Lower bounds from smaller clusters, for charges (+1, −1, +2, −1) of masses (10, 10, 1, 1) in a plane

Four point charges move in a continuous plane, with H = Σ pᵢ²/2mᵢ + Σᵢ<ⱼ qᵢqⱼ/rᵢⱼ and ħ = 1. Particles 1 to 4 have charges +1, −1, +2, −1 and masses 10, 10, 1, 1. E is the bottom of the spectrum, at zero total momentum. Labels such as 12 name groups of particles. Bound E by splitting H.

Bounds are rounded outwards (lower ones down, upper ones up). Gaps, and percentages of them, come from the printed numbers.

If H is split into pieces, E is at least the sum of their ground energies. An attraction −g/r with kinetic energy νk²/2, where the momentum k is conjugate to the separation, has the ground energy −2g²/ν. An isolated pair has ν = 1/mᵢ + 1/mⱼ:
attracting pairs | g | ν | energy alone
12 | 1 | 0.2 | −10
14 | 1 | 1.1 | −20/11
23 | 2 | 1.1 | −80/11
34 | 2 | 2 | −4

Drop the repulsions (13, 24) and divide each particle's kinetic energy equally among its attractions. Rounded down, the pairs get ν₁₂ = 0.1; ν₁₄ = ν₂₃ = 0.55; ν₃₄ = 1, so E ≥ −2[1/0.1 + 1/0.55 + 4/0.55 + 4/1] ≥ −46.182. Better, particle 1 gives all to 12; 2 gives all to 12; 3 gives 0.8 to 23 and 0.2 to 34; 4 gives 0.4 to 14 and 0.6 to 34. Then ν₁₂ = 0.2; ν₁₄ = 0.4; ν₂₃ = ν₃₄ = 0.8, and E ≥ −2[1/0.2 + 1/0.4 + 2 × 4/0.8] = −35.000.

At zero total momentum p₁ can be eliminated, and any combination Σcₙpₙ with cⱼ − cᵢ = 1 (and c₁ = 0) is conjugate to the separation of i and j. A semidefinite program picks
k₁₂ = p₂ + 0.68p₃ + 0.49p₄, ν₁₂ = 0.1938
k₁₄ = 0.06p₂ + 0.23p₃ + p₄, ν₁₄ = 0.543
k₂₃ = −0.06p₂ + 0.94p₃ + 0.24p₄, ν₂₃ = 0.894
k₃₄ = −0.02p₂ − 0.39p₃ + 0.61p₄, ν₃₄ = 1.226
To three decimals, Σνk² is 0.199p₂² + 1.095p₃² + 1.097p₄² + 0.197p₂·p₃ + 0.199p₂·p₄ + 0.199p₃·p₄, and twice the kinetic energy is 0.2p₂² + 1.1p₃² + 1.1p₄² + 0.2p₂·p₃ + 0.2p₂·p₄ + 0.2p₃·p₄. Unrounded, the latter minus the former is positive semidefinite. So E ≥ −2[1/0.1938 + 1/0.543 + 4/0.894 + 4/1.226] ≥ −29.477.

A triple can also keep part of a repulsion. Each takes a positive part of the kinetic form, which fixes its three ν (rounded here, with their shares of the isolated values; the rest of each is spent in triples that lack that pair). Its energy is at least inf (hφ)/φ for its Hamiltonian h and any φ > 0 (Barta). Here log φ is a polynomial of 255 terms in compactified distances, and Bernstein expansions verify the infimum. With optimized shares:
124: potential −0.23/r₁₂ − 0.58/r₁₄ + 0.54/r₂₄, with ν₁₂ = 0.04699 (23%), ν₁₄ = 0.28714 (26%), ν₂₄ = 0.14009 (13%). Its pair 14 alone would have −2.343, and the triple is above −2.3731.
123: potential −0.77/r₁₂ − 1.64/r₂₃ + 1.52/r₁₃, with ν₁₂ = 0.1525 (76%), ν₂₃ = 0.6725 (61%), ν₁₃ = 0.5489 (50%). Its pair 23 alone would have −7.999, and the triple is above −8.0950.
234: potential −0.36/r₂₃ − 1.06/r₃₄ + 0.46/r₂₄, with ν₂₃ = 0.3199 (29%), ν₃₄ = 0.9568 (48%), ν₂₄ = 0.2062 (19%). Its pair 34 alone would have −2.349, and the triple is above −2.4053.
134: potential −0.42/r₁₄ − 0.94/r₃₄ + 0.48/r₁₃, with ν₁₄ = 0.4729 (43%), ν₃₄ = 0.8725 (44%), ν₁₃ = 0.0881 (8.0%). Its pair 34 alone would have −2.025, and the triple is above −2.2827, by a smaller φ of 71 terms.
So E ≥ −2.3731 − 8.0950 − 2.4053 − 2.2827 ≥ −15.157.

From above, 200 correlated Gaussians give E ≤ −14.010, in ball arithmetic. Relative to that energy:
pieces | E ≥ | gap | seconds
pairs, equal shares | −46.182 | 230% | –
pairs, tuned shares | −35.000 | 150% | –
pairs, mixed momenta | −29.477 | 110% | 0.03
triples | −15.157 | 8.2% | 340
Thus −15.157 ≤ E ≤ −14.010, from the row for triples. Triples close 93% of the gap that pairs leave.

The rest is uncertified. The triples' own trial energies add up to −14.795, so up to about 32% of their gap comes from bounding them, and the rest from the splitting. With the repulsions dropped, the best triples would give about −28.5. In the Gaussian state the repulsion is 1.54 (13) and 0.763 (24), or 15% of the pairs' gap of 15.467. Each triple's mean in that state exceeds its bound. The last column is the loss, relative to |E|, of the best splitting without that triple and its copies.
triple | mean | excess, over all copies | loss without it
124 | −2.1857 | 0.1874 | 4.7%
123 | −7.6349 | 0.4601 | 34%
234 | −2.2405 | 0.1648 | 7.9%
134 | −1.9492 | 0.3335 | 8.7%

The relaxations' optimal ⟨1/r⟩, beside the Gaussian state's:
pairs | coupling | pairs' optimum | triples' optimum | Gaussians
12 | −1 | 20.6 | 17 | 19.9
13 | +2 | dropped | 1.9 | 0.769
14 | −1 | 7.37 | 3.2 | 0.778
23 | −2 | 8.95 | 3.7 | 0.836
24 | +1 | dropped | 1.9 | 0.763
34 | −2 | 6.53 | 4.0 | 4.00